Four polarized electrons on a sphere around a monopole

Four polarized electrons move on a continuous sphere of radius R = 1.5 bohr, pierced evenly by five flux quanta (all Landau levels, no Zeeman term). In units of R and ħ²/mR², and with kinetic momenta π, H = Σ½πᵢ² + ΣV over six pairs, with V = 1.5/r along the chord r. E is the lowest level with L = 0.

Bounds are rounded outwards (lower ones down, upper ones up). Gaps come from the printed numbers.

Shells l = 5/2, 7/2, 9/2, 11/2, … have energies 1.25, 4.75, 9.25, 14.75, … This symmetry first occurs in the configuration (5/2)⁴, and has 1, 3, 1, 1, 2, 1, 3, … multiplets at kinetic energies 5, 12, 13, 15.5, 16.5, 19, 20, … So r ≤ 2 gives E ≥ 5 + 6 × 0.75 = 9.5.

In Legendre polynomials 1/r = ΣPₖ and r = 4/3 − (4/5)P₁ − (4/21)P₂ − (4/45)P₃ − (4/77)P₄ − … By exchange symmetry and angular momentum J, that state and the first of some other symmetries have these numbers of pairs.
pair | J | ⟨1/r⟩ = ⟨P₀⟩ + ⟨P₁⟩ + … | ⟨r⟩ | L = 0 | L = 2 | L = 4
(5/2)², antisymmetric | 0 | 1 − 5/7 + 5/14 − 5/42 + 1/42 + … = 6/11 | 24/13 | 4/3 | 1/3 | 1/3
(5/2)², antisymmetric | 2 | 1 − 23/49 + 1/28 + 29/588 − 1/84 + … = 325/539 | 1700/1001 | 5/3 | 8/3 | 5/3
(5/2)², antisymmetric | 4 | 1 + 5/49 − 5/28 − 95/1764 − 1/252 + … = 4199/4851 | 1292/1001 | 3 | 3 | 4
For L = 0, first order is 5 + 1.5 × (0.7273 + 1.0049 + 2.5968), so E ≤ 11.494. Bazley's V ≥ Π(ΠV⁻¹Π)⁻¹Π, with Π projecting on this configuration, puts 1/⟨r⟩ for ⟨1/r⟩, giving 5 + 1.5 × (0.7222 + 0.9814 + 2.3243) ≈ 11.042. The untouched levels start at 12, so E ≥ 11.041.

Projecting V + c on all products under a kinetic cut leaves the others above cut − 6c. For example 1/(V + 3) ≈ 0.234 − 0.0531P₁ − 0.0339P₂ − 0.0236P₃ − … Against Rayleigh–Ritz there, relative to the Coulomb shift 6.45:
cut | multiplets | c | lower | upper | gap | time
16.5 | 6 | 0.8 | 11.391 | 11.458 | 1.0% | 0.15 s
22 | 15 | 1.7 | 11.423 | 11.447 | 0.37% | 0.40 s
30 | 32 | 3 | 11.432 | 11.445 | 0.20% | 11 s (with set-up for all rows)
At the last cut c = 0 would give 11.422. Altogether 11.432 ≤ E ≤ 11.445. In the trial state's main configurations, the projected (and trial) state has weight 0.995 (0.995) in (5/2)⁴, 0.003 (0.003) in (5/2)²(7/2)² and 0.001 (0.001) in (5/2)³(9/2), and its pairs average P₁ ≈ −0.245 (−0.245), P₂ ≈ −0.011 (−0.011) and P₃ ≈ −0.041 (−0.041).

The same method encloses those other symmetries' lowest levels.
symmetry | first in | first order | lowest level | against E
L = 2 | (5/2)⁴ | 5 + 1.5 × (0.1818 + 1.6079 + 2.5968) ≈ 11.580 | [11.476, 11.493] | 0.031 to 0.061 above
L = 4 | (5/2)⁴ | 5 + 1.5 × (0.1818 + 1.0049 + 3.4624) ≈ 11.974 | [11.819, 11.835] | 0.374 to 0.403 above